Certified bond orders and spin correlations of a C₁₂H₁₂ hydrocarbon with one square in the Pariser–Parr–Pople model

The molecule is C₁₂H₁₂, with the SMILES C=CC=C(C(=C)C=C)C1=CC=C1. Its 12 carbons, numbered in that order, have one π orbital each, and the 12 bonds are 1–2–3–4–5–6, 7–8, 9–10–11–12, 4–9, 5–7 and 9–12. The Hamiltonian is H = −t Σ hᵢⱼ + U Σ nᵢ↑nᵢ↓ + Σ Vᵢⱼ(nᵢ − 1)(nⱼ − 1), where hᵢⱼ = Σσ (c†ᵢσ cⱼσ + h.c.) hops along a bond. Here t = 2.4 eV and U = 11.13 eV. The geometry is idealized as flat, with bonds of 1.4 Å, regular rings, radial bonds from the rings and 120° angles in the chains; 1–2–3–4, 2–3–4–5, 3–4–5–6, 3–4–9–10 and 4–5–7–8 are trans. The last sum has each pair of atoms once. At r Å apart, Vᵢⱼ is the Mataga–Nishimoto form U/(1 + Ur/14.4) rounded to 0.01 eV, which at the shortest distances gives 5.35 eV at 1.40 Å, 4.40 eV at 1.98 Å and 3.87 eV at 2.425 Å.

Consider the lowest state of this finite lattice model with 12 π electrons and total spin S = Sᶻ = 0, or the equal mixture if there are several. We bound its expectation values of 12 local operators X, such as h₇₈, n₁₀↑n₁₀↓ and S₇·S₈. A bond's order is ⟨hᵢⱼ⟩/2.

Bounds are rounded outwards (lower ones down, upper ones up, after a tiny safety margin that can shift even round values). Ratios and percentages come from the printed numbers.

The Hückel levels are ±5.583, ±4.389, ±3.564, ±2.126, ±1.213 and 0 (twice) eV, so 12 free electrons leave an open shell, with two in the two orbitals at 0 eV. A Lanczos vector of spin 0 over 853,776 determinants shows that the lowest singlet has ⟨H⟩ ≤ −20.6594 eV, against −18.4331 eV for the best determinant found, a correlation energy of 2.2263 eV. So that singlet's ⟨X⟩ lies between the least and greatest values over all moments that obey its ceiling on ⟨H⟩, make ⟨A†B⟩ a positive semidefinite matrix, and have ⟨A†Z⟩ = 0 for Z = Σnᵢ − 12 and the total Sᶻ and S⁺. They are also invariant under spin rotations and particle–hole conjugation. A and B run over 1, cᵢσ, nᵢ, nᵢ↑nᵢ↓, cᵢ↑cᵢ↓ and the spins Sᵢ and the families below, together with adjoints, spin-rotated images and i ↔ j.

level | added | moments | ⟨H⟩ ≥ | room under the ceiling | room/correlation energy | seconds for all X
1 | nᵢ↓cᵢ↑ on the 12 atoms | 408 | −24.2702 | 3.6108 | 162% | 4.7
2 | c†ᵢσ cⱼσ′ and cᵢσ cⱼσ′ on the 12 bonds | 873 | −22.6838 | 2.0244 | 91% | 22
3 | Sᶻᵢcⱼ↑ + S⁻ᵢcⱼ↓ on the 12 bonds; nᵢcⱼ↑ on the 12 bonds | 1761 | −21.3272 | 0.6678 | 30% | 110
4 | stationarity conditions, ⟨[H, A†B]⟩ = 0, true of any eigenstate, for A and B of the form cᵢ↑ or nᵢ↓cᵢ↑ | 1893 | −21.3272 | 0.6678 | 30% | 130

Each end of each interval on ⟨X⟩ has its own verified certificate.

X | level 1 | level 2 | level 3 | level 4 | trial state
h₁₂ | [−0.60, 2.01] | [−0.05, 2.00] | [0.574, 1.906] | [0.574, 1.906] | 1.481
h₂₃ | [−0.70, 2.00] | [−0.28, 1.93] | [0.233, 1.663] | [0.233, 1.663] | 0.902
h₃₄ | [−0.71, 1.99] | [−0.17, 1.91] | [0.397, 1.704] | [0.397, 1.704] | 1.201
h₄₅ | [−0.75, 1.89] | [−0.34, 1.73] | [0.110, 1.374] | [0.110, 1.374] | 0.684
h₄₉ | [−0.72, 1.98] | [−0.24, 1.83] | [0.265, 1.591] | [0.265, 1.591] | 0.928
h₇₈ | [−0.50, 2.01] | [0.11, 2.01] | [0.819, 1.947] | [0.819, 1.947] | 1.590
h₇₈ − h₄₅ | [−1.59, 2.52] | [−0.97, 2.07] | [−0.137, 1.606] | [−0.137, 1.606] | 0.906
n₄↑n₄↓ | [0.00, 0.47] | [0.02, 0.40] | [0.069, 0.289] | [0.069, 0.289] | 0.165
n₁₀↑n₁₀↓ | [−0.01, 0.49] | [0.00, 0.41] | [0.026, 0.234] | [0.026, 0.234] | 0.102
S₄·S₅ | [−0.71, 0.71] | [−0.60, 0.26] | [−0.387, 0.113] | [−0.387, 0.113] | −0.092
S₇·S₈ | [−0.75, 0.75] | [−0.73, 0.18] | [−0.655, −0.193] | [−0.655, −0.193] | −0.490
S₁₀·S₁₂ | [−0.74, 0.74] | [−0.57, 0.63] | [−0.422, 0.549] | [−0.422, 0.549] | 0.154

No level proves that bond 7–8 has a higher order than 4–5 or that the spins on atoms 10 and 12 are ferromagnetically correlated, as in the trial state. Subtracting level 4's intervals of h₇₈ and h₄₅ would give [−0.555, 1.837], 1.37 times as wide as bounding the difference itself. Stationarity narrows no interval at these digits.

A worse trial state raises the ceiling. At level 3 the interval for h₄₅ then grows like this:

ceiling raised by | room | interval | width/√room
0 | 0.6678 | [0.110, 1.374] | 1.5
0.7 | 1.3678 | [−0.171, 1.596] | 1.5
2 | 2.6678 | [−0.540, 1.824] | 1.4
10 | 10.6678 | [−1.762, 2.001] | 1.2

From the first row to the third, the width goes as the room to the power 0.45, near the ½ expected if the least energy at fixed ⟨X⟩ is quadratic in ⟨X⟩.